Width of the second band of the optical superlattice 2 cos 2x + 3 cos 8x

An atom on the infinite line has H = −d²/dx² + V with V = 2 cos 2x + 3 cos 8x, of period π, in recoil units. Bound the width of band 2, counting the lowest as 1.

Bounds are rounded outwards (lower ones down, upper ones up). Percentages, and bounds on the width for this V, come from the printed numbers.

V is even, so by Floquet theory gap n lies between the levels aₙ and bₙ that grow out of cos nx and sin nx. Band 2 runs from max(a₁, b₁) to min(a₂, b₂), and bounding all four as below shows that these are a₁ and b₂. Subdividing the period proves V ≥ v = −4.44, against −5 from the amplitudes alone.

a₁ is the lowest level among cos x, cos 3x, cos 5x, …, where
V cos x = cos x + cos 3x + 1.5 cos 7x + 1.5 cos 9x
V cos 3x = cos x + 2.5 cos 5x + 1.5 cos 11x
V cos 5x = 2.5 cos 3x + cos 7x + 1.5 cos 13x
Twice the mean of f(H − E)g, for f and g up to cos 5x, is the matrix

  [2 − E, 1, 0]
  [1, 9 − E, 2.5]
  [0, 2.5, 25 − E]

At E = 1.86 its pivots in Gaussian elimination (exact in sign) are 0.140, −0.00286 and 2211. As one is negative, min–max gives a₁ < 1.86. On the omitted waves H − E ≥ q² + v − E, where q ≥ 7 is the wave number. So the Schur complement is at least the matrix minus Σ uuᵀ/(q² + v − E), with u each wave's column of couplings. For the lower bound take E = 1.77:

omitted | u | denominator
cos 7x | (1.5, 0, 1) | 49 − 4.44 − 1.77 = 42.79
cos 9x | (1.5, 0, 0) | 81 − 4.44 − 1.77 = 74.79
cos 11x | (0, 1.5, 0) | 121 − 4.44 − 1.77 = 114.79
cos 13x | (0, 0, 1.5) | 169 − 4.44 − 1.77 = 162.79

The entries that change are
(1, 1): 0.23 − 2.25/42.79 − 2.25/74.79 ≈ 0.147333
(1, 3): 0 − 1.5/42.79 ≈ −0.035055
(2, 2): 7.23 − 2.25/114.79 ≈ 7.210399
(3, 3): 23.23 − 1/42.79 − 2.25/162.79 ≈ 23.192809

The pivots become 0.147, 0.423 and 5.47. As none is negative, a₁ ≥ 1.77.

b₂ is the lowest level among sin 2x, sin 4x, sin 6x, …, where
V sin 2x = sin 4x − 1.5 sin 6x + 1.5 sin 10x
V sin 4x = sin 2x − 1.5 sin 4x + sin 6x + 1.5 sin 12x
V sin 6x = −1.5 sin 2x + sin 4x + sin 8x + 1.5 sin 14x
Up to sin 6x the matrix is

  [4 − E, 1, −1.5]
  [1, 14.5 − E, 1]
  [−1.5, 1, 36 − E]

At E = 3.83 its pivots are 0.170, 4.79 and −1.22. As one is negative, b₂ < 3.83. For the lower bound take E = 3.8:

omitted | u | denominator
sin 8x | (0, 0, 1) | 64 − 4.44 − 3.8 = 55.76
sin 10x | (1.5, 0, 0) | 100 − 4.44 − 3.8 = 91.76
sin 12x | (0, 1.5, 0) | 144 − 4.44 − 3.8 = 135.76
sin 14x | (0, 0, 1.5) | 196 − 4.44 − 3.8 = 187.76

The entries that change are
(1, 1): 0.2 − 2.25/91.76 ≈ 0.17548
(2, 2): 10.7 − 2.25/135.76 ≈ 10.68343
(3, 3): 32.2 − 1/55.76 − 2.25/187.76 ≈ 32.17008

The pivots become 0.175, 4.98 and 1.06. As none is negative, b₂ ≥ 3.8.

So 1.94 ≤ b₂ − a₁ ≤ 2.06. With other numbers of waves in each sector:

waves | a₁ | b₂ | uncertainty/width | time
1 | [1.58, 2.01] | [3.76, 4.01] | 34% | 2 ms
2 | [1.771, 1.860] | [3.79, 3.91] | 10% | 2 ms
3 | [1.772, 1.855] | [3.802, 3.828] | 5.4% | 2 ms
4 | [1.778, 1.807] | [3.802, 3.828] | 2.7% | 2 ms
5 | [1.77974, 1.78024] | [3.80377, 3.80401] | 0.037% | 2 ms
6 | [1.779764, 1.779783] | [3.803781, 3.803814] | 0.0026% | 2 ms
7 | [1.779764, 1.779778] | [3.8037826, 3.8037845] | 0.00079% | 2 ms

The width therefore lies in [2.0240046, 2.0240205], about 67% of the free value 4 − 1. Against b₂ ≈ 3.803783 (from a more precise calculation), the upper bound from three waves, 3.827130, is 0.023347 too high and the lower one, 3.802671, is 0.001112 too low. Using the smallest denominator throughout would leave it 0.017040 too low. Aronszajn's projection of V − v on the same waves leaves it 0.000909 too low.

A band's Wannier function is centred on x = 0 if its two edges have the same parity, and on π/2 otherwise (Kohn, Zak). Certified with up to 24 waves, and rounded outwards:

band | bottom | top | centre
1 | a₀ ≥ −0.53 | b₁ ≤ −0.18 | π/2
2 | a₁ ≥ 1.77 | b₂ ≤ 3.81 | π/2
3 | a₂ ≥ 4.29 | a₃ ≤ 8.75 | 0
4 | b₃ ≥ 9.07 | b₄ ≤ 14.55 | 0

Changing one amplitude:

amplitude of cos 8x | width of band 2
−3 | [2.05, 2.06]
0 | [2.05, 2.06]
1.5 | [2.04, 2.05]
3 | [2.02, 2.03]
6 | [1.95, 1.96]
9 | [1.85, 1.86]